Raising a lower bound a few operators at a time: 5 electrons in 5 orbitals of the radical C#C[N]C with its N–C4 bond stretched to 3.25 Å

The radical C₃H₄N (SMILES C#C[N]C, with its heavy atoms numbered from the left), with its N–C4 bond stretched from 1.42 to 3.25 Å. Its heavy atoms lie in the xy plane. Bond lengths in Å: C1–C2 1.23; C2–N 1.26. We keep 5 electrons in 5 localized ROHF/6-31G orbitals of the doublet, and freeze the other 24. Filled in the mean field: 1 = p(C1) + p(C2) + sp(C4), 2 = σ(C2–N–C4). Half filled: 3 = pz(C1) − pz(N). Empty: 4 = p(C1) − p(N) − p(C4), 5 = π*(C1–C2–N).

Let a_p and b_p remove an up and a down electron from orbital p, and E_pq = a_p†a_q + b_p†b_q. Then H = Σ h_pq E_pq + ½ Σ (pq|rs) (E_pq E_rs − δ_qr E_ps) is defined by these rounded integrals, with h_pq = h_qp and (pq|rs) = (qp|rs) = (rs|pq). Any others are set to zero. That can drop small repulsion integrals, apart from their mean field, which we add to h. With that and the rounding, this H is only a model of the active space. Energies are in millihartree.
h11 = −1508, h22 = −1603, h33 = −1709, h44 = −1186, h55 = −1286, h12 = −227, h14 = −95, h15 = 103, h24 = 302, h25 = −33, h45 = 76
(11|11) = 401, (11|22) = 246, (11|33) = 281, (11|44) = 228, (11|55) = 413, (22|22) = 406, (22|33) = 388, (22|44) = 328, (22|55) = 319, (33|33) = 503, (33|44) = 272, (33|55) = 364, (44|44) = 396, (44|55) = 235, (55|55) = 487
(12|12) = 34, (13|13) = 4, (14|14) = 70, (15|15) = 102, (23|23) = 15, (24|24) = 133, (25|25) = 58, (34|34) = 8, (35|35) = 7, (45|45) = 42
(11|12) = 42, (11|14) = 77, (11|15) = 10, (11|24) = −29, (11|25) = −52, (11|45) = 33, (22|12) = 25, (22|14) = −27, (22|15) = −53, (22|24) = −84, (22|25) = 55, (22|45) = −66, (33|12) = 43, (33|14) = 26, (33|15) = −20, (33|24) = −138, (33|25) = 56, (33|45) = −58, (44|12) = −30, (44|14) = −68, (44|15) = −12, (44|24) = 43, (44|25) = 37, (44|45) = −24, (55|12) = 70, (55|14) = 80, (55|15) = −32, (55|24) = −90, (55|25) = −40
(12|14) = 28, (12|15) = −30, (12|24) = −46, (12|25) = −15, (12|45) = −9, (13|35) = 3, (14|15) = 30, (14|24) = −48, (14|25) = −24, (14|45) = 23, (15|24) = 10, (15|25) = 14, (15|45) = 39, (23|34) = −11, (23|35) = 7, (24|25) = −34, (24|45) = 39, (25|45) = −33, (34|35) = −4

E₀ is the lowest energy of this finite-basis H for 5 electrons with total spin 1/2. ⟨H⟩ is linear in the moments γ_pq = ⟨E_pq⟩ and Γ(pq|rs) = ⟨E_pq E_rs⟩ − δ_qr γ_ps, the spin-free one- and two-electron reduced density matrices (RDMs). As H is real, we can take the state to be real, with γ_pq = γ_qp and Γ(pq|rs) = Γ(rs|pq) = Γ(qp|sr). Minimizing ⟨H⟩ over all values of the moments that meet a chosen set of necessary conditions is a semidefinite program, and gives a lower bound (the variational 2-RDM method, or bootstrap).

Our operators are the excitations E_pq, the triplet excitations M_pq = √6 b_p†a_q, the singlet pairs S_pq = b_q a_p + b_p a_q, the triplet pairs T_pq = √6 a_q a_p, the hole pairs S† and T†, and c_p = √2 a_p and c†. The square roots only clear fractions. Averaging a state over all directions of its spin leaves γ and Γ unchanged, so we always do so, for trial states too. Then γ and Γ determine the averages of our operators' products. Normal ordering gives
⟨E_pq†E_rs⟩ = δ_pr γ_qs + Γ(qp|rs)
⟨M_pq†M_rs⟩ = 3δ_pr γ_qs − Γ(qp|rs) − 2Γ(qs|rp)
⟨S_pq†S_rs⟩ = Γ(pr|qs) + Γ(ps|qr)
⟨T_pq†T_rs⟩ = Γ(pr|qs) − Γ(ps|qr)
For holes, add 2δ_pq w_rs + 2δ_rs w_pq − δ_ps w_rq − δ_rq w_ps to each Γ(pq|rs), where w = δ − γ.

The N-representability conditions that we impose are:
- Sum rules, two for the number of electrons and one for the total spin: Σ γ_pp = 5, Σ_r Γ(pq|rr) = 4γ_pq and Σ Γ(pq|qp) = −4.
- Box bounds: 0 ≤ γ_pp ≤ 2, 0 ≤ Γ(pp|qq) ≤ 4, and any other γ is within ±1 and Γ within ±2.
- ⟨A†A⟩ ≥ 0 for each single operator A above.
- The square O†O has ⟨O†O⟩ ≥ 0 for every real combination O of the operators in a chosen basis, so that their moment matrix ⟨A†B⟩ is positive semidefinite. It has a block for each type of operator, and the constant 1 counts as type E. Complete blocks give the P (S, T), Q (S†, T†) and G (E, M) conditions.

This H is small enough to diagonalize, so we do that first. To make a trial state, we take the main kets of the exact lowest state, and optimize and round their amplitudes. This trial state, which we don't normalize, gives an upper bound. In its kets, pq creates the singlet pair a_p†b_q† + a_q†b_p†, pp creates a_p†b_p†, and a lone p creates a_p†.
ψ = 50|11 22 3⟩ − 21|11 44 3⟩ − 15|11 34 2⟩ − 14|12 44 3⟩ − 11|22 44 3⟩ + 10|22 34 1⟩ − 5|22 45 3⟩ − 5|22 55 3⟩ + 4|14 25 3⟩ + 4|44 55 3⟩ + 3|11 45 3⟩ + 2|12 55 3⟩ + 2|22 35 1⟩ + 2|34 55 2⟩ − |11 24 3⟩ − |11 34 5⟩ − |11 55 3⟩ + |22 34 5⟩ + |23 45 1⟩ − |35 44 1⟩ − |35 44 2⟩
Its energy is U ≈ −5027.479. The orbitals hold 1.73, 1.56, 1.00, 0.64 and 0.07 electrons. By the gap we mean U minus the lower bound, and by a gain or loss a rise or fall of the lower bound. We also solve with complete blocks beforehand, and use that bound and E₀ to judge our progress and decide when to stop.

We start from 47 operators, and add 6 by a quick search that, after each solve, takes the candidate with the highest estimated gain per operator. That gives this basis:
Complete blocks: c, c†
Block E: 1, E11, E14, E15, E22, E24, E33, E42, E44, E51, E52, E55
Block M: M11, M12, M14, M15, M22, M24, M25, M33, M42, M44, M45, M51, M55
Block S: S11, S15, S22, S24, S33, S44, S55
Block S†: S11†, S15†, S22†, S24†, S33†, S44†, S55†
Block T: T15, T24
Block T†: T15†, T24†
The bound is then −5609.

At each step we look for single operators or small groups that would rule out the current minimizer, and shortlist them, mainly by cheap estimates that use ψ. We try each candidate by solving again, and keep the one that raises the bound most per operator. Those that we show or work through are picked afterwards: the winner, and a sample that favours large gains and violations. Choices are made before rounding, and ties or very near ties are broken arbitrarily. Gains, losses and computed bounds follow from the rounded gaps, so a very small gain or loss shows as zero. Moments, matrix entries, weights and other diagnostics are each rounded from unrounded values, so they can disagree in the last digits, or show as zero when small. Numbers are computed in floating point unless they are called proved. Proved bounds are rounded outwards, and the windows between them come from the printed numbers. By the minimizer we mean the optimal moments, taken near their analytic centre if they aren't unique.

The dual solution is a certificate: it writes ⟨H⟩ as the bound plus nonnegative terms, such as weighted squares. A term's slack is its value in ψ, so the slacks add up to the gap and show where the bound, or ψ, falls short. In a tight certificate, an operator's square can therefore have a large weight only if the operator nearly annihilates ψ. A certificate's split into squares isn't unique, so squares that we quote in different places can come from different splits.

Step 1. The gap is 582. We try 32 candidates.
Terms with most slack, taking at most one from each block: the square of E55 + 0.93 E11 − 0.88 E52 − 2.79 + … with weight 64 has 140; the square of S55 + 0.84 S11 + 0.44 S44 + 0.32 S24 + … with weight 42 has 64; the square of M24 − 0.89 M45 + 0.65 M12 + 0.6 M22 + … with weight 28 has 56.
The off-diagonal moments that lower the minimizer's energy most, relative to ψ, are γ12 = 0.84 (0.27 in ψ; coefficient −454 in ⟨H⟩, counting every term with this moment), Γ(33|45) = 1.82 (0.04 in ψ; coefficient −116 in ⟨H⟩), Γ(11|45) = −2 (−0.03 in ψ; coefficient 66 in ⟨H⟩) and γ24 = −0.13 (0.06 in ψ; coefficient 604 in ⟨H⟩).
As a check, we then solve for each operator not yet in block E, with these gains: E12 → 125; E13 → 0; E21 → 138; E23 → 0; E25 → 53; E31 → 0; E32 → 0; E34 → 0; E35 → 0; E41 → 59; E43 → 0; E45 → 193; E53 → 0; E54 → 131.
And for each not yet in block M: M13 → 0; M21 → 99; M23 → 0; M31 → 0; M32 → 0; M34 → 0; M35 → 0; M41 → 52; M43 → 0; M52 → 72; M53 → 0; M54 → 47.
And for each not yet in block S: S12 → 91; S13 → 0; S14 → 157; S23 → 0; S25 → 84; S34 → 0; S35 → 0; S45 → 102.
And for each not yet in block S†: S12† → 91; S13† → 0; S14† → 69; S23† → 0; S25† → 115; S34† → 0; S35† → 0; S45† → 48.
The best of these is also the best of our candidates. We keep E45. Since E45 takes an electron from the nearly empty π*(C1–C2–N), it nearly annihilates ψ, and its square averages to only 0.072 there. The new certificate has E45 in the square of E45 + 0.96 E11 + 0.35 E15 − 2.02 + …, with weight 72, and its cross terms with E45 supply 51 of the coefficient 78 of Γ(15|54) in ⟨H⟩.

If a square averages to −v at the minimizer, forcing it up to zero should raise the bound by about kv²/2, where k is its stiffness. A new operator often gains more than that, since it allows other squares too. One extra solve gives the stiffness of every square: 1/k = gᵀ(∇²Φ)⁻¹g, where g is the gradient of that average with respect to the independent moments, and Φ = −μ Σ log det is the interior-point solver's barrier, summed over the blocks and scalar inequalities, at the central path's point with μ = gap/200. These estimates can be a poor guide, so we leave them out at steps where box bounds account for much of the gap, and out of a step's table, or its set of worked examples, if that has an estimate far above the gap.

Step 2. The gap is 389. We try 30 candidates, and show 10.
Slack in each block or other part of the certificate, leaving out any that rounds to zero: box bounds 44, E 118, M 139, S 63, S† 7, T 7, c† 11.
Terms with most slack: the square of E11 + 0.79 E55 + 0.72 E44 − 2.75 + … with weight 109 has 65; the square of M24 + 0.65 M12 + 0.49 M14 + 0.45 M55 + … with weight 25 has 46.
Off the diagonal, the energy is lowered most by γ12 = 0.77 (0.27 in ψ; coefficient −454 in ⟨H⟩), γ24 = −0.13 (0.06 in ψ; coefficient 604 in ⟨H⟩), Γ(12|24) = 0.54 (0.00 in ψ; coefficient −92 in ⟨H⟩) and Γ(14|55) = −0.27 (0.00 in ψ; coefficient 160 in ⟨H⟩).
The minimizer has Γ(11|12) = 0.98 (0.19 in ψ; coefficient 84 in ⟨H⟩), γ11 = 1.08 (1.73 in ψ), Γ(12|22) = −0.38 (0.15 in ψ; coefficient 50 in ⟨H⟩), γ12 = 0.77, γ22 = 1.26, Γ(11|11) = 0.61, Γ(11|22) = 1.56, Γ(12|21) = −0.78 and Γ(22|22) = 0.70. For O = M21 − 0.7 M22 + 0.6 M11,
⟨O†O⟩ = [3γ11 − 2Γ(11|22) − Γ(12|21)] + 0.49[3γ22 − 3Γ(22|22)] + 0.36[3γ11 − 3Γ(11|11)] − 1.4[3γ12 − 3Γ(12|22)] − 3.6Γ(11|12) + 0.84[Γ(11|22) + 2Γ(12|21)] = 0.90 + 0.82 + 0.51 − 4.83 − 3.53 + 0.00 = −6.13, against 0.45 in ψ.
Adding M21 would give the enlarged matrix the lowest eigenvalue −4.2, whose eigenvector's square has stiffness 21, which suggests a gain of 185. It gains 101.
Other candidates:
add | lowest eigenvector of the enlarged matrix | eigenvalue −v | eigenvector's square in ψ | k | kv²/2 | gain
E12 | 0.7 E12 − 0.4 E33 − 0.3 E11 + 0.3 E22 + … | −2.2 | 0.34 | 50 | 121 | 111
E21 | 0.7 E21 − 0.5 E33 − 0.3 E24 − 0.3 E15 + … | −1.6 | 0.45 | 62 | 79 | 115
M32, M53 | 0.7 M32 − 0.7 M53 | −3.9 | 2.6 | 11 | 84 | 18
M52 | 0.6 M52 − 0.5 M51 − 0.3 M22 + 0.3 M14 + … | −1.4 | 2.5 | 28 | 27 | 24
S14 | 0.7 S14 − 0.5 S24 − 0.4 S44 − 0.3 S22 + … | −1.0 | 0.29 | 210 | 105 | 87
S25 | 0.7 S25 + 0.7 S33 − 0.1 S11 − 0.09 S24 + … | −4.0 | 0.07 | 24 | 192 | 107
S25† | 0.7 S25† + 0.7 S33† + 0.2 S15† − 0.1 S11† + … | −4.2 | 0.18 | 26 | 229 | 121
T12† | 0.8 T24† − 0.5 T12† + 0.4 T15† | −0.44 | 0.22 | 42 | 4 | 6
T14† | 0.7 T24† + 0.6 T14† + 0.3 T15† | −1.1 | 0.07 | 44 | 27 | 26
We keep S25†, which puts a singlet pair into σ(C2–N–C4) and π*(C1–C2–N). The operator S25† + 1.4 S15† puts an electron into the combination of orbitals φ2 + 1.4φ1 (where φ_p is orbital p), which already holds 1.94 electrons. So its square averages to only 0.0068 in ψ, against 0.43 for S25† alone. The new certificate has S25† in the square of S25† − 0.9 S24† + 0.73 S15† − 0.26 S11† + …, with weight 53, and its cross terms with S25† supply −77 of the coefficient −454 of γ12 in ⟨H⟩.

Step 3. The gap is 267.7. We try 27 candidates.
Off the diagonal, the energy is lowered most by γ24 = −0.15 (0.06 in ψ; coefficient 604 in ⟨H⟩), Γ(12|24) = 0.81 (0.00 in ψ; coefficient −92 in ⟨H⟩), Γ(25|33) = −0.46 (−0.01 in ψ; coefficient 112 in ⟨H⟩) and Γ(22|45) = 0.46 (0.13 in ψ; coefficient −132 in ⟨H⟩).
As a check, we then solve for each operator not yet in block E, with these gains: E12 → 69.7; E13 → 0.0; E21 → 74.6; E23 → 0.0; E25 → 46.3; E31 → 0.0; E32 → 0.0; E34 → 0.0; E35 → 0.0; E41 → 47.2; E43 → 0.0; E53 → 0.0; E54 → 1.5.
And for each not yet in block M: M13 → 0.0; M21 → 29.1; M23 → 0.0; M31 → 0.0; M32 → 0.0; M34 → 0.0; M35 → 0.0; M41 → 9.4; M43 → 0.0; M52 → 9.7; M53 → 0.0; M54 → 12.8.
And for each not yet in block S: S12 → 42.1; S13 → 0.0; S14 → 70.7; S23 → 0.0; S25 → 15.9; S34 → 0.0; S35 → 0.0; S45 → 29.5.
And for each not yet in block T: T12 → 1.6; T13 → 0.0; T14 → 11.5; T23 → 0.0; T25 → 1.2; T34 → 0.0; T35 → 0.0; T45 → 1.2.
The best of these is also the best of our candidates. We keep E21.

Step 4. The gap is 193.1. We try 27 candidates, and show 7.
Slack by part: box bounds 16, single operators 2, E 83, M 58, S 19, S† 12, T 3.
Terms with most slack: the square of E44 + 0.74 E11 + 0.63 E55 − 2.57 + … with weight 157 has 41; the square of M24 + 0.8 M55 + 0.58 M14 − 0.42 M11 + … with weight 14 has 22; 8.0(2 − Γ(34|35)) has 16.
Off the diagonal, the energy is lowered most by γ14 = 0.18 (−0.05 in ψ; coefficient −190 in ⟨H⟩), γ12 = 0.36 (0.27 in ψ; coefficient −454 in ⟨H⟩), Γ(25|33) = −0.33 (−0.01 in ψ; coefficient 112 in ⟨H⟩) and Γ(33|45) = 0.30 (0.04 in ψ; coefficient −116 in ⟨H⟩).
The minimizer has Γ(11|11) = 0.77 (1.57 in ψ), Γ(14|14) = −0.49 (−0.26 in ψ; coefficient 70 in ⟨H⟩), Γ(11|12) = 0.42 (0.19 in ψ; coefficient 84 in ⟨H⟩), Γ(11|22) = 1.82, Γ(12|21) = −0.60, Γ(14|24) = 0.41 and Γ(44|44) = 0.57. For O = S44 + 0.9 S11 − 0.9 S12,
⟨O†O⟩ = 2Γ(44|44) + 1.62Γ(11|11) + 0.81[Γ(11|22) + Γ(12|21)] + 3.6Γ(14|14) − 3.6Γ(14|24) − 3.24Γ(11|12) = 1.14 + 1.25 + 0.99 − 1.76 − 1.48 − 1.36 = −1.22, against 1.9 in ψ.
Adding S12 would give eigenvalue −0.72 and stiffness 54, so we expect 14. It gains 13.8.
Other candidates:
add | eigenvector | −v | in ψ | k | kv²/2 | gain
E12 | 0.6 E12 + 0.4 E22 + 0.4 E14 − 0.3 E11 + … | −0.55 | 0.18 | 53 | 8.0 | 10.7
E25 | 0.7 E25 − 0.3 E45 + 0.3 E52 + 0.3 E33 + … | −0.76 | 0.10 | 150 | 43 | 42.3
E41 | 0.6 E41 + 0.4 E14 + 0.3 E21 − 0.3 E24 + … | −0.71 | 0.29 | 120 | 30 | 57.7
M35, M43 | 0.7 M35 + 0.7 M43 | −4.8 | 0.87 | 7.2 | 83 | 13.0
S45 | 0.7 S45 − 0.7 S33 + 0.09 S11 + 0.06 S24 + … | −3.3 | 0.01 | 16 | 87 | 23.4
S45† | 0.7 S33† − 0.7 S45† − 0.1 S11† − 0.06 S15† + … | −3.5 | 0.54 | 17 | 104 | 20.9
We keep E41. The new certificate has E41 in the square of E44 − 0.66 E14 + 0.49 E22 − 0.36 E41 − 1.4 + …, with weight 109, and its cross terms with E41 supply −38 of the coefficient −54 of Γ(14|22) in ⟨H⟩.

Step 5. The gap is 135.4. We try 25 candidates.
Terms with most slack: the square of E11 + 0.88 E55 + 0.72 E44 − 2.51 + … with weight 124 has 37; the square of M55 + 0.59 M24 + 0.36 M12 + 0.36 M33 + … with weight 17 has 20; 8.0(2 − Γ(34|35)) has 16.
Off the diagonal, the energy is lowered most by γ24 = −0.12 (0.06 in ψ; coefficient 604 in ⟨H⟩), Γ(25|33) = −0.44 (−0.01 in ψ; coefficient 112 in ⟨H⟩), Γ(12|24) = 0.36 (0.00 in ψ; coefficient −92 in ⟨H⟩) and Γ(11|14) = −0.25 (−0.07 in ψ; coefficient 154 in ⟨H⟩).
As a check, we then solve for each operator not yet in block E, with these gains: E12 → 24.7; E13 → 0.0; E23 → 0.0; E25 → 38.3; E31 → 0.0; E32 → 0.0; E34 → 0.0; E35 → 0.0; E43 → 0.0; E53 → 0.0; E54 → 3.8.
And for each not yet in block M: M13 → 0.0; M21 → 13.5; M23 → 0.0; M31 → 0.0; M32 → 0.0; M34 → 0.0; M35 → 0.0; M41 → 4.5; M43 → 0.0; M52 → 6.9; M53 → 0.0; M54 → 7.0.
And for each not yet in block S: S12 → 1.5; S13 → 0.0; S14 → 6.1; S23 → 0.0; S25 → 7.0; S34 → 0.0; S35 → 0.0; S45 → 19.9.
And for each not yet in block T: T12 → 0.2; T13 → 0.0; T14 → 4.4; T23 → 0.0; T25 → 0.0; T34 → 0.0; T35 → 0.0; T45 → 0.7.
The best of these is also the best of our candidates. We keep E25, which moves an electron from π*(C1–C2–N) to σ(C2–N–C4). Since E25 takes an electron from the nearly empty π*(C1–C2–N), it nearly annihilates ψ, and its square averages to only 0.052 there. The new certificate has E25 in the square of E11 + 0.97 E55 − 0.68 E25 + 0.31 E14 − 2.35 + …, with weight 74, and its cross terms with E25 supply −31 of the coefficient −48 of Γ(14|52) in ⟨H⟩.

Step 6. The gap is 97.1. We try 22 candidates, and show 9.
Slack by part: box bounds 16, single operators 2, E 35, M 40, S 1, S† 3.
Terms with most slack: the square of E44 + 0.95 E11 + 0.94 E24 − 2.51 + … with weight 80 has 21; the square of M24 + 0.95 M33 − 0.6 M25 + 0.38 M45 + … with weight 4.8 has 16.
Off the diagonal, the energy is lowered most by γ24 = −0.08 (0.06 in ψ; coefficient 604 in ⟨H⟩), γ12 = 0.43 (0.27 in ψ; coefficient −454 in ⟨H⟩), Γ(12|24) = 0.33 (0.00 in ψ; coefficient −92 in ⟨H⟩) and Γ(11|14) = −0.20 (−0.07 in ψ; coefficient 154 in ⟨H⟩).
The minimizer has Γ(34|35) = 2 (0.00 in ψ; coefficient −8 in ⟨H⟩), γ33 = 1.21, γ55 = 0.13, Γ(33|44) = 1.12, Γ(33|55) = 0.18, Γ(34|43) = −0.67 and Γ(35|53) = −0.05. For O = M35 + 0.8 M43,
⟨O†O⟩ = [3γ55 − 2Γ(33|55) − Γ(35|53)] + 0.64[3γ33 − 2Γ(33|44) − Γ(34|43)] − 4.8Γ(34|35) = 0.08 + 1.32 − 9.60 = −8.20, against 1.3 in ψ.
Adding M35 and M43 would give eigenvalue −5.0 and stiffness 13, so we expect 163, except that a gain can't exceed the gap. They gain 14.8, though neither helps alone.
Other candidates:
add | eigenvector | −v | in ψ | k | kv²/2 | gain
E12 | 0.6 E12 + 0.3 E21 + 0.3 E22 − 0.3 E42 + … | −0.57 | 0.12 | 130 | 21 | 34.9
E35, E43 | 0.7 E35 − 0.7 E43 | −1.7 | 0.42 | 94 | 136 | 14.2
M41 | 0.6 M33 − 0.4 M14 + 0.4 M11 − 0.3 M41 + … | −0.33 | 1.2 | 46 | 2.5 | 3.2
S14 | 0.6 S14 + 0.6 S55 − 0.5 S24 + 0.2 S11 + … | −0.44 | 0.041 | 88 | 8.5 | 9.1
S45 | 0.7 S45 − 0.7 S33 − 0.04 S22 + 0.03 S11 + … | −3.5 | 0.01 | 23 | 141 | 18.2
S14† | 0.8 S14† − 0.3 S22† − 0.3 S44† + 0.2 S15† + … | −0.19 | 0.040 | 0.54 | <0.1 | 2.6
S45† | 0.8 S33† − 0.7 S45† − 0.05 S11† + 0.04 S22† + … | −3.5 | 0.55 | 33 | 202 | 19.3
T13†, T34† | 0.9 T13† + 0.3 T34† | −0.26 | 0.33 | 51 | 1.7 | 2.0
We keep E12.

Step 7. The gap is 62.2. We try 21 candidates, and show 7.
Slack by part: box bounds 16, single operators 3, E 18, M 23, S 1, S† 1.
Terms with most slack: 8.0(2 − Γ(34|35)) has 16; the square of M24 + 0.66 M33 − 0.46 M25 + 0.41 M45 + … with weight 10 has 11.
(a) The minimizer has Γ(34|35) = 2 (0.00 in ψ; coefficient −8 in ⟨H⟩), Γ(33|33) = 0.09, Γ(44|55) = 0.06 and Γ(45|54) = 0.06. For O = S33 − S45,
⟨O†O⟩ = 2Γ(33|33) + [Γ(44|55) + Γ(45|54)] − 4Γ(34|35) = 0.18 + 0.12 − 8.00 = −7.70, against 0.06 in ψ.
Adding S45 gains 17.4.
(b) The minimizer has γ33 = 1.04, γ55 = 0.11, Γ(34|43) = −0.25 and Γ(35|53) = −0.04. For O = E35 − 0.8 E43,
⟨O†O⟩ = [γ55 + Γ(35|53)] + 0.64[γ33 + Γ(34|43)] − 1.6Γ(34|35) = 0.07 + 0.51 − 3.20 = −2.62, against 0.61 in ψ.
Adding E35 and E43 gains 14.0, though neither helps alone.
(c) The minimizer has Γ(15|45) = −0.24 (0.00 in ψ; coefficient 78 in ⟨H⟩). For A = E15, B = E54, C = E12 and D = E41,
⟨A†A⟩ = γ55 + Γ(15|51) = 0.072
⟨A†B⟩ = Γ(15|45) = −0.239, ⟨B†B⟩ = γ44 + Γ(45|54) = 0.76
⟨A†C⟩ = γ25 + Γ(12|51) = 0.04, ⟨B†C⟩ = Γ(12|45) = 0.22, ⟨C†C⟩ = γ22 + Γ(12|21) = 0.48
⟨A†D⟩ = Γ(14|15) = −0.18, ⟨B†D⟩ = Γ(14|54) = −0.01, ⟨C†D⟩ = Γ(12|14) = 0.02, ⟨D†D⟩ = γ11 + Γ(14|41) = 1.34
So O = A + 0.4B − 0.2C + 0.1D has ⟨O†O⟩ = −0.054, against 0.13 in ψ.
Adding E54 gains 13.0.
Gains from other candidates: E13 and E43 → 0.4; M21 → 2.9; M35 and M43 → 14.9; S45† → 17.2.
We keep S45.

Step 8. The gap is 44.8. We try 22 candidates, and show 7.
Terms with most slack: the square of M24 + 0.69 M33 − 0.5 M25 + 0.37 M45 + … with weight 8.8 has 12; the square of E24 + 0.99 E11 + 0.94 E45 − 2.41 + … with weight 81 has 8.
The minimizer has γ44 = 0.71 (0.64 in ψ) and γ12 = 0.34 (0.27 in ψ; coefficient −454 in ⟨H⟩). For A = T14† and B = T24†,
⟨A†A⟩ = 6 − 3γ11 − 3γ44 + Γ(11|44) − Γ(14|41) = 0.120
⟨A†B⟩ = −3γ12 + Γ(12|44) − Γ(14|42) = −0.272, ⟨B†B⟩ = 6 − 3γ22 − 3γ44 + Γ(22|44) − Γ(24|42) = 0.41
So O = A + 0.6B has ⟨O†O⟩ = −0.059, against 0.10 in ψ.
Adding T14† would give eigenvalue −0.076 and stiffness 110, so we expect 0.3. It gains 0.4.
Other candidates:
add | eigenvector | −v | in ψ | k | kv²/2 | gain
E31, E32, E34 | 0.7 E34 − 0.6 E32 + 0.4 E31 | −0.72 | 0.069 | 55 | 14 | 8.9
E54 | 0.6 E15 − 0.5 E12 + 0.3 E54 + 0.3 E11 + … | −0.12 | 0.022 | 1000 | 7.2 | 11.9
M21 | 0.6 M21 + 0.4 M33 + 0.4 M12 + 0.4 M11 + … | −0.38 | 0.66 | 19 | 1.4 | 2.9
M54 | 0.9 M15 − 0.3 M54 + 0.2 M55 + 0.1 M24 + … | −0.21 | 0.18 | 110 | 2.4 | 3.8
S14 | 0.7 S55 + 0.6 S14 − 0.5 S24 + 0.1 S11 + … | −0.34 | 0.022 | 100 | 5.8 | 6.5
S23†, S34† | 0.8 S23† − 0.5 S34† | −0.63 | 0.062 | 180 | 36 | 11.3
We keep E54.

Step 9. The gap is 32.9. We try 22 candidates, and show 8.
The minimizer has γ44 = 0.72 (0.64 in ψ) and γ12 = 0.32 (0.27 in ψ; coefficient −454 in ⟨H⟩). For A = T14†, B = T24† and C = T15†,
⟨A†A⟩ = 6 − 3γ11 − 3γ44 + Γ(11|44) − Γ(14|41) = 0.092
⟨A†B⟩ = −3γ12 + Γ(12|44) − Γ(14|42) = −0.218, ⟨B†B⟩ = 6 − 3γ22 − 3γ44 + Γ(22|44) − Γ(24|42) = 0.39
⟨A†C⟩ = −3γ45 + Γ(11|45) − Γ(14|51) = −0.17, ⟨B†C⟩ = Γ(12|54) − Γ(14|52) = 0.01, ⟨C†C⟩ = 6 − 3γ11 − 3γ55 + Γ(11|55) − Γ(15|51) = 0.68
So O = A + 0.5B + 0.2C has ⟨O†O⟩ = −0.067, against 0.069 in ψ.
Adding T14† would give eigenvalue −0.052 and stiffness 99, so we expect 0.1. It gains 0.1.
Other candidates:
add | eigenvector | −v | in ψ | k | kv²/2 | gain
E23, E43 | 0.8 E23 − 0.5 E43 | −0.54 | 0.060 | 100 | 15 | 8.2
M21 | 0.5 M21 + 0.5 M33 + 0.4 M11 + 0.3 M12 + … | −0.33 | 0.69 | 22 | 1.2 | 1.6
S13, S23, S34 | 0.6 S23 − 0.6 S34 − 0.4 S13 | −0.68 | 0.095 | 60 | 14 | 8.0
S14 | 0.7 S24 − 0.5 S14 − 0.5 S55 + 0.3 S44 + … | −0.14 | 0.012 | 15 | 0.1 | 1.2
S23, S34 | 0.7 S23 − 0.7 S34 | −0.33 | 0.23 | 110 | 6.0 | 4.1
S12† | 0.7 S24† − 0.5 S22† − 0.5 S12† − 0.2 S11† + … | −0.050 | 0.015 | 9.3 | <0.1 | 0.6
S23†, S34† | 0.8 S23† − 0.5 S34† | −0.61 | 0.058 | 170 | 32 | 11.0
We keep S23† and S34†. To see why S23† and S34† go together, note that S23†|11 34 2⟩ = −S34†|11 22 3⟩ and S23†|11 24 3⟩ = −S34†|11 22 3⟩. In ψ, |11 34 2⟩, |11 24 3⟩ and |11 22 3⟩ have amplitudes −15, −1 and 50, so they cancel in S23† − 0.32 S34†. Its square averages to 0.066 in ψ, against 0.23 for S23† alone. The new certificate has S34† in the square of S23† − 0.67 S34†, with weight 16, and its cross terms with S34† supply −21 of the coefficient −22 of Γ(23|34) in ⟨H⟩.

Step 10. The gap is 21.94. We try 22 candidates, and show 8.
(a) The minimizer has Γ(11|12) = 0.225 (0.195 in ψ; coefficient 84 in ⟨H⟩), γ11 = 1.708 (1.732 in ψ), Γ(12|21) = −1.11 (−1.22 in ψ; coefficient 34 in ⟨H⟩), Γ(11|11) = 1.584 and Γ(11|22) = 2.61. For O = M11 + 0.6 M21,
⟨O†O⟩ = [3γ11 − 3Γ(11|11)] + 0.36[3γ11 − 2Γ(11|22) − Γ(12|21)] − 3.6Γ(11|12) = 0.372 + 0.365 − 0.810 = −0.073, against 0.13 in ψ.
Adding M21 would give eigenvalue −0.12 and stiffness 68, so we expect 0.49. It gains 0.61.
(b) The minimizer has Γ(44|44) = 0.27 (0.45 in ψ) and Γ(15|45) = −0.07 (0.00 in ψ; coefficient 78 in ⟨H⟩). For A = S55, B = S44, C = S14 and D = S12,
⟨A†A⟩ = 2Γ(55|55) = 0.122
⟨A†B⟩ = 2Γ(45|45) = 0.091, ⟨B†B⟩ = 2Γ(44|44) = 0.53
⟨A†C⟩ = 2Γ(15|45) = −0.135, ⟨B†C⟩ = 2Γ(14|44) = 0.17, ⟨C†C⟩ = Γ(11|44) + Γ(14|41) = 0.48
⟨A†D⟩ = 2Γ(15|25) = −0.202, ⟨B†D⟩ = 2Γ(14|24) = 0.51, ⟨C†D⟩ = Γ(11|24) + Γ(12|41) = 0.01, ⟨D†D⟩ = Γ(11|22) + Γ(12|21) = 1.50
So O = A − 0.6B + 0.4C + 0.3D has ⟨O†O⟩ = −0.077, against 0.19 in ψ.
Adding S12 and S14 would give eigenvalue −0.20 and stiffness 9.2, so we expect 0.18. They gain 5.18, and separately they gain 0.21 and 0.92.
(c) The minimizer has Γ(13|34) = −0.45 (−0.27 in ψ; coefficient 0 in ⟨H⟩) and Γ(13|31) = −0.97 (−0.87 in ψ; coefficient 4 in ⟨H⟩). For A = S13† and B = S34†,
⟨A†A⟩ = 2 − γ11 − γ33 + Γ(11|33) + Γ(13|31) = 0
⟨A†B⟩ = −γ14 + Γ(13|34) + Γ(14|33) = −0.45, ⟨B†B⟩ = 2 − γ33 − γ44 + Γ(33|44) + Γ(34|43) = 0.90
So O = A + 0.4B has ⟨O†O⟩ = −0.22, against 0.061 in ψ.
Adding S13† would give eigenvalue −0.21 and stiffness 22, so we expect 0.49. It gains 0.44.
Gains from other candidates: E32, E34 and E35 → 1.16; S14 → 0.92; S35† → 0.47; T12, T25 and T45 → 0.27; T25 and T45 → 0.22.
We keep S12 and S14. Note that S44|12 44 3⟩ = −2 S12|11 22 3⟩. These kets have amplitudes −14 and 50 in ψ, so they cancel in S44 − 0.56 S12. Its square averages to 0.64 in ψ, against 0.90 for S44 alone. The new certificate has S12 in the square of S24 + 0.98 S44 − 0.71 S14 − 0.36 S12 + …, with weight 22, and its cross terms with S12 supply −32 of the coefficient −96 of Γ(14|24) in ⟨H⟩.

Step 11. The gap is 16.76. We try 23 candidates, and show 6.
Off the diagonal, the energy is lowered most by Γ(24|42) = −0.34 (−0.28 in ψ; coefficient 133 in ⟨H⟩), Γ(12|24) = 0.09 (0.00 in ψ; coefficient −92 in ⟨H⟩) and Γ(15|15) = −0.25 (−0.18 in ψ; coefficient 102 in ⟨H⟩).
add | eigenvector | −v | in ψ | k | kv²/2 | gain
E32, E34, E35 | 0.8 E35 − 0.5 E34 + 0.4 E32 | −0.15 | 0.049 | 80 | 0.90 | 1.02
M21 | 0.7 M11 + 0.5 M21 + 0.3 M14 + 0.3 M22 + … | −0.092 | 0.11 | 81 | 0.34 | 0.54
M41 | 0.7 M15 + 0.4 M14 − 0.3 M12 − 0.2 M41 + … | −0.051 | 0.058 | 270 | 0.35 | 1.17
M54 | 0.5 M12 − 0.4 M25 + 0.4 M45 + 0.2 M54 + … | −0.042 | 0.13 | 220 | 0.19 | 0.45
S13, S23, S34 | 0.7 S34 − 0.5 S23 + 0.5 S13 | −0.15 | 0.066 | 41 | 0.46 | 0.51
S25 | 0.7 S25 − 0.4 S55 − 0.3 S45 + 0.2 S44 + … | −0.025 | 0.0083 | 1100 | 0.34 | 0.71
We keep M41.

Step 12. The gap is 15.59. We try 22 candidates, and show 9.
Terms with most slack: the square of M55 − 0.75 M15 + 0.47 M11 − 0.46 M45 + … with weight 22 has 5.6; the square of S23† − 0.69 S34† with weight 16 has 1.7.
(a) The minimizer has Γ(13|34) = −0.45 (−0.27 in ψ; coefficient 0 in ⟨H⟩) and Γ(13|31) = −0.97 (−0.87 in ψ; coefficient 4 in ⟨H⟩). For A = S13† and B = S34†,
⟨A†A⟩ = 2 − γ11 − γ33 + Γ(11|33) + Γ(13|31) = 0
⟨A†B⟩ = −γ14 + Γ(13|34) + Γ(14|33) = −0.45, ⟨B†B⟩ = 2 − γ33 − γ44 + Γ(33|44) + Γ(34|43) = 0.84
So O = A + 0.4B has ⟨O†O⟩ = −0.23, against 0.061 in ψ.
Adding S13† would give eigenvalue −0.21 and stiffness 25, so we expect 0.55. It gains 0.51.
(b) The minimizer has Γ(13|23) = −0.04 (0.00 in ψ; coefficient 0 in ⟨H⟩) and Γ(12|24) = 0.09 (0.00 in ψ; coefficient −92 in ⟨H⟩). For A = S33†, B = S12†, C = S24† and D = S44†,
⟨A†A⟩ = 4 − 4γ33 + 2Γ(33|33) = 0.004
⟨A†B⟩ = 2Γ(13|23) = −0.088, ⟨B†B⟩ = 2 − γ11 − γ22 + Γ(11|22) + Γ(12|21) = 0.27
⟨A†C⟩ = 2Γ(23|43) = 0.015, ⟨B†C⟩ = −γ14 + Γ(12|24) + Γ(14|22) = 0.01, ⟨C†C⟩ = 2 − γ22 − γ44 + Γ(22|44) + Γ(24|42) = 0.08
⟨A†D⟩ = 2Γ(34|34) = −0.03, ⟨B†D⟩ = 2Γ(14|24) = 0.53, ⟨C†D⟩ = −2γ24 + 2Γ(24|44) = −0.25, ⟨D†D⟩ = 4 − 4γ44 + 2Γ(44|44) = 2.14
So O = A + 0.6B − 0.5C − 0.2D has ⟨O†O⟩ = −0.085, against 0.014 in ψ.
Adding S12† would give eigenvalue −0.068 and stiffness 18, so we expect 0.04. It gains 0.73.
Gains from other candidates: E13 and E43 → 0.30; E31, E32 and E34 → 0.71; M21 → 0.67; M52 → 0.68; S13, S23 and S34 → 0.72; S23, S34 and S35 → 1.10; S34 and S35 → 0.04.
We keep S12†. The operator S12† + 0.7 S22† puts an electron into the combination of orbitals φ1 + 0.7φ2, which already holds 1.93 electrons. So its square averages to only 0.070 in ψ, against 0.21 for S12† alone. The new certificate has S12† in the square of S15† + 0.66 S25† + 0.42 S24† − 0.35 S12† − 0.32 S11† − 0.21 S22† + …, with weight 37, and its cross terms with S12† supply 16 of the coefficient 84 of Γ(11|12) in ⟨H⟩.

In tables, O combines the new operators, and perhaps some already in the basis, so that its square has a negative average at the minimizer.

Steps 13 to 16, showing only what we keep:
step | gap | add | O | ⟨O†O⟩ | in ψ | gain
13 | 14.86 | S25 | S15 + 0.8 S25 − 0.2 S24 | −0.020 | 0.0058 | 1.38
14 | 13.48 | M52 | M15 + 0.8 M25 − 0.5 M14 − 0.13 M51 − 0.1 M52 | −0.050 | 0.047 | 1.79
15 | 11.69 | M21 | M11 + 0.7 M22 + 0.6 M12 + 0.6 M21 | −0.12 | 0.25 | 0.78
16 | 10.91 | S13, S23, S34, S35 | S34 − 0.7 S23 − 0.7 S35 + 0.5 S13 | −0.52 | 0.10 | 2.15

With 21 operators added, the bound is −5036.24 and the gap is 8.76. We stop here, because little is left to gain in this way.

To judge what completing one block would gain, we can add up kv²/2 over the negative eigenvectors that it would have at the last minimizer:
block | lowest eigenvalue | Σ kv²/2 | gain
E | −0.057 | 0.08 | 0.09
M | −0.0040 | <0.01 | 0.01
S† | −0.051 | 0.11 | 0.25
T | 0.012 | 0 | 0.00
T† | 0.013 | 0 | 0.00
Completing every block, which gives all of P, Q and G, would leave a gap of 8.44. Adding the T1 and T2 conditions as well, ⟨O†O + OO†⟩ ≥ 0 for every cubic O, would leave 1.983.

Every eigenstate is also stationary, with ⟨[H, E_pq]⟩ = 0, which is linear in the same moments.
This is what the most violated of these conditions would have gained at step 6, where the gap was 97.1 and our choice gained 34.9:
condition | value at the minimizer | gain
⟨[H, E14]⟩ = 0 | −33 | 0.0
⟨[H, E15]⟩ = 0 | 11 | 0.0
⟨[H, E24]⟩ = 0 | 53 | 2.7
⟨[H, E25]⟩ = 0 | −99 | 5.3
⟨[H, E45]⟩ = 0 | −18 | 0.2
Imposing them for all p and q gains 10.2 at that step, 0.00 with the final basis, and 0.00 with complete blocks.

The sum-of-squares certificate for the conditions that we chose, rounded to rational numbers and verified in exact arithmetic, proves E₀ ≥ −5036.24. These are some of its main squares:
weight | operator | slack
149 | E11 + 0.76 E55 + 0.45 E44 − 2.42 + … | 0.8
66 | M15 + 0.68 M25 − 0.26 M55 − 0.14 M51 + … | 1.3
63 | E44 − 0.69 E14 + 0.63 E22 − 1.54 + … | 0.3
40 | S24 − 0.78 S14 + 0.75 S44 − 0.26 S12 + … | 0.2
19 | E24 + 0.89 E45 − 0.85 E22 + 1.47 + … | 0.4
13 | S44 + 0.84 S55 − 0.5 S12 + 0.46 S22 + … | 0.1
Note that M15|22 55 3⟩ = −M51|11 22 3⟩. These kets have amplitudes −5 and 50 in ψ, so they cancel in M15 − 0.1 M51. Its square averages to 0.093 in ψ, against 0.15 for M15 alone.

With the trial state, we have proved −5036.24 ≤ E₀ ≤ −5027.47, a window of 8.77. Our earlier diagonalization gave E₀ ≈ −5028.81, so the lower bound is off by 7.43 and the upper by 1.34.